28 particles with the screened vortex repulsion K₀(2r) in a periodic 2D cell

28 identical classical particles lie in a periodic cell of area 28, which is a 60° rhombus. They and their images interact by v(r) = K₀(2r). Enclose e₀, the least value of the energy per particle e.

Bounds, including the one on the difference from the infinite crystal, are rounded outwards (lower ones down, upper ones up). Gaps come from the printed bounds.

The edges are 5.686, 5.686, and the wave exp(2πik·x) with indices (n₁ n₂) has k² = q/24.249, where q = n₁² + n₂² − n₁n₂. Take Ewald's split v = s + w with s = ∫ exp(−τr²) exp(−1/τ) dτ/(2τ) over τ > π, and let a hat denote the Fourier transform. Then e = b + ½ Σ s(r) + ½ Σ m ŵ(k). The first sum is over a particle's partners and images, averaged over particles, and the second over k ≠ 0, with m = |Σ exp(2πik·x)|²/784. The constant is b = [ŵ(0) − w(0)]/2 = 0.3557348741. Both sums are nonnegative, so e₀ ≥ 0.3557.

A Bravais lattice fits if its reciprocal basis has integer indices with determinant ±28. The best found are:
basis | q | first three r (partners) | ½ Σ s | ½ Σ m ŵ | e, at most
(2 6) (6 4) | 28, 28 | 1.075 (6), 1.861 (6), 2.149 (6) | 0.0068520850 | 0.0073513677 | 0.369938327
(1 5) (6 2) | 21, 28 | 0.931 (2), 1.075 (2), 1.422 (4) | 0.00970 | 0.01052 | 0.37596
(5 2) (1 6) | 19, 31 | 0.885 (2), 1.131 (2), 1.407 (2) | 0.0118 | 0.0128 | 0.3804
(4 0) (5 7) | 16, 39 | 0.812 (2), 1.268 (2), 1.332 (2) | 0.0180 | 0.0198 | 0.3936
None of 304 numerical descents beats the first.

Following Delsarte and Yudin, move a function g(x) = Σ g_k cos(2πk·x)/28 from the first sum to the second. Both stay nonnegative if g lies below s summed over images and g_k ≥ −ŵ(k), and the bound rises by [g₀ − g(0)]/2. Linear programs find g, and Taylor bounds on boxes prove the inequality. Gaps are relative to the 0.0142 between b and the upper bound. Unused waves have g_k = 0, so their ½ Σ m ŵ is dropped, which is listed for the best trial on the same scale. The relaxed (dual) optimum can give an unused wave an impossible m ≤ −0.002, and the first with k² < 5.5 is named.
q up to | waves | lower bound | gap | dropped | violated | seconds
7 | 30 | 0.3574 | 88% | 52% | m(3 3) = −0.41 | 0.07
16 | 60 | 0.36187 | 57% | 52% | m(5 3) = −0.20 | 0.2
27 | 96 | 0.36245 | 53% | 52% | m(6 6) = −0.052 | 0.08
52 | 198 | 0.3698900 | 0.34% | under 0.1% | m(8 7) = −0.12 | 0.3 (second of two passes)
81 | 300 | 0.36993635 | 0.014% | under 0.1% | – | 0.3 (second of two passes)
121 | 438 | 0.369938271 | 0.00039% | under 0.1% | – | 0.2 (second of two passes)
So 0.369938271 ≤ e₀ ≤ 0.369938327. The smallest gaps also reflect the solver's tolerance, which tightens from row to row.

Some waves of the best certificate, with m averaged over those related by symmetry (uncertified; 0 means zero within the solvers' tolerance):
indices | number | q | k | ŵ | ŵ + g_k | m, relaxed | m, trial
(1 1) | 6 | 1 | 0.203 | 0.713 | 0.723 | 0 | 0
(2 1) | 6 | 3 | 0.352 | 0.349 | 0.352 | 0 | 0
(2 2) | 6 | 4 | 0.406 | 0.259 | 0.259 | 0 | 0
(3 2) | 12 | 7 | 0.537 | 0.120 | 0.115 | 0 | 0
(3 3) | 6 | 9 | 0.609 | 0.0763 | 0.0690 | 0 | 0
(4 2) | 6 | 12 | 0.703 | 0.0410 | 0.0327 | 0 | 0
(4 3) | 12 | 13 | 0.732 | 0.0337 | 0.0252 | 0 | 0
(4 4) | 6 | 16 | 0.812 | 0.0191 | 0.0109 | 0 | 0
(5 3) | 12 | 19 | 0.885 | 0.0112 | 0.00451 | 0 | 0
(5 4) | 12 | 21 | 0.931 | 0.00788 | 0.00191 | 0 | 0
(5 5) | 6 | 25 | 1.015 | 0.00401 | 9.4×10⁻⁷ | 0 | 0
(6 3) | 6 | 27 | 1.055 | 0.00288 | 3.7×10⁻⁷ | 0 | 0
(6 4) | 12 | 28 | 1.075 | 0.00245 | 0 | 0.50 | 0.50
(6 5) | 12 | 31 | 1.131 | 0.00151 | 4.3×10⁻⁷ | 0 | 0
(6 6) | 6 | 36 | 1.218 | 0.000688 | 0.00049 | 0 | 0
(7 4) | 12 | 37 | 1.235 | 0.000589 | 0.00015 | 0 | 0
(7 5) | 12 | 39 | 1.268 | 0.000433 | 0.00048 | 0 | 0

The infinite triangular crystal has e = 0.369938327. The trial matches that, and nothing in this cell is more than 5.6×10⁻⁸ lower.